Ising frustrated two-leg ladder, with J₁, J₂, J₃, J₄, J₅ and h

Each cell of an infinite frustrated two-leg ladder has spins a and b, each ±1. A prime marks a spin of the previous cell. The energy is the sum over cells of w = J₁ab + J₂(aa′ + bb′) + J₃(ab′ + ba′) + J₄aba′b′ + J₅(aba′ + abb′ + aa′b′ + ba′b′) − h(a + b). Bound the least energy per cell, E₀, over all sequences, for (J₁, J₂, J₃, J₄, J₅, h) = (4, 4, 1, −1, 1, 5), (2, 5, −8, 4, 1, 14) and (2, 2, −2, 2, 1, 4).

Write a cell (a, b) as U = ++, X = +−, Y = −+ or D = −−. A sequence is a walk v → v′ on 4 states, the last cell, and w(x) is the cost of appending x. For any function u, u(v′) − u(v) telescopes, so E₀ ≥ min [w + u(v′) − u(v)] over all steps. Any cycle's mean cost is an upper bound, and the best u reaches the minimum mean cycle.

For (4, 4, 1, −1, 1, 5), no step is cheaper than appending U to D, so E₀ ≥ 4 − 8 − 2 − 1 − 10 = −17. Let fₖ(v) = min [w + fₖ₋₁(v′)], with f₀ = 0, be the least cost of k steps from v.

v | w(U) | w(X) | w(Y) | w(D) | f₁ | f₂ | f₃ | f₄
U | 7 | −5 | −5 | 3 | −5 | −16 | −27 | −38
X | −7 | 1 | −11 | 17 | −11 | −22 | −33 | −44
Y | −7 | −11 | 1 | 17 | −11 | −22 | −33 | −44
D | −17 | −1 | −1 | 19 | −17 | −22 | −33 | −44

Cutting the walk into free pieces of k steps gives E₀ ≥ min fₖ/k = −17, −11, −11, −11. Karp's algorithm finds the cycle (XY), which gives E₀ ≤ −11, leaving gaps of 20%, 0, 0, 0. Gaps are relative to the full range of the energy per cell, from the minimum to the maximum mean cycle, 30. Take u = min [fₖ + 11k] over k = 0 to 4. Then no excess Δ = w + u(v′) − u(v) + 11 is negative:

v | u | Δ(U) | Δ(X) | Δ(Y) | Δ(D)
U | 0 | 18 | 6 | 6 | 8
X | 0 | 4 | 12 | 0 | 22
Y | 0 | 4 | 0 | 12 | 22
D | −6 | 0 | 16 | 16 | 30

Δ vanishes along Y → X → Y, which repeats (XY), so E₀ = 2J₃ + J₄ − J₁ − 2J₂ = −11. No other cycle ties. A cheapest fault, …(XY) UY (XY)…, pays 4 on Y → U and 6 on U → Y, or 10 in all. Now vary h ≥ 0 alone. As E₀ is concave, certificates at the crossings and limits (not shown) prove the whole table.

a ground state | E₀ | range
(XY) | −11 | 0 ≤ h ≤ 10
(UX) | −1 − h | 10 ≤ h ≤ 18
(U) | 17 − 2h | h ≥ 18

For (2, 5, −8, 4, 1, 14), no step is cheaper than appending U to X, so E₀ ≥ 2 − 4 − 2 − 28 = −32.

v | w(U) | w(X) | w(Y) | w(D) | f₁ | f₂ | f₃ | f₄
U | −24 | −8 | −8 | 40 | −24 | −48 | −72 | −96
X | −32 | 28 | −24 | 28 | −32 | −56 | −80 | −104
Y | −32 | −24 | 28 | 28 | −32 | −56 | −80 | −104
D | −16 | −4 | −4 | 24 | −16 | −40 | −64 | −88

So E₀ ≥ min fₖ/k = −32, −28, −80/3, −26. Karp's algorithm finds the cycle (U), which gives E₀ ≤ −24, leaving gaps of 15%, 7.7%, 5.1%, 3.8%. Gaps are relative to the full range, 52. Take u = min [fₖ + 24k] over k = 0 to 4. Then no excess Δ = w + u(v′) − u(v) + 24 is negative:

v | u | Δ(U) | Δ(X) | Δ(Y) | Δ(D)
U | 0 | 0 | 8 | 8 | 64
X | −8 | 0 | 52 | 0 | 60
Y | −8 | 0 | 0 | 52 | 60
D | 0 | 8 | 12 | 12 | 48

Δ vanishes along U → U, which repeats (U), so E₀ = J₁ + 2J₂ + 2J₃ + J₄ + 4J₅ − 2h = −24. The only other such cycle, (XY), shares no state with it, so there is no residual entropy. Now vary J₅ alone.

a ground state | E₀ | range
(U) | 4J₅ − 28 | J₅ ≤ 1
(XY) | −24 | 1 ≤ J₅ ≤ 3
(UX) | −18 − 2J₅ | 3 ≤ J₅ ≤ 23
(D) | 28 − 4J₅ | J₅ ≥ 23

For (2, 2, −2, 2, 1, 4), no step is cheaper than appending U to X, so E₀ ≥ 2 − 2 − 2 − 8 = −10.

v | w(U) | w(X) | w(Y) | w(D) | f₁ | f₂ | f₃ | f₄
U | 0 | −6 | −6 | 12 | −6 | −16 | −24 | −32
X | −10 | 8 | −8 | 10 | −10 | −18 | −26 | −34
Y | −10 | −8 | 8 | 10 | −10 | −18 | −26 | −34
D | −4 | −2 | −2 | 8 | −4 | −12 | −20 | −28

So E₀ ≥ min fₖ/k = −10, −9, −26/3, −17/2. Karp's algorithm finds the cycle (UX), which gives E₀ ≤ −8, leaving gaps of 13%, 6.3%, 4.2%, 3.1%. Gaps are relative to the full range, 16. Take u = min [fₖ + 8k] over k = 0 to 4. Then no excess Δ = w + u(v′) − u(v) + 8 is negative:

v | u | Δ(U) | Δ(X) | Δ(Y) | Δ(D)
U | 0 | 8 | 0 | 0 | 20
X | −2 | 0 | 16 | 0 | 20
Y | −2 | 0 | 0 | 16 | 20
D | 0 | 4 | 4 | 4 | 16

Δ vanishes along X → U → X, which repeats (UX), so E₀ = −J₄ − 2J₅ − h = −8. Other cycles, such as (UY) and (XY), have no excess either. In all, 6 steps on 3 states lie on such cycles. The largest eigenvalue of their adjacency matrix is 2, whose logarithm, 0.693, is the residual entropy per cell. Now vary h ≥ 0 alone.

a ground state | E₀ | range
(XY) | −8 | 0 ≤ h ≤ 4
(UX) | −4 − h | 4 ≤ h ≤ 12
(U) | 8 − 2h | h ≥ 12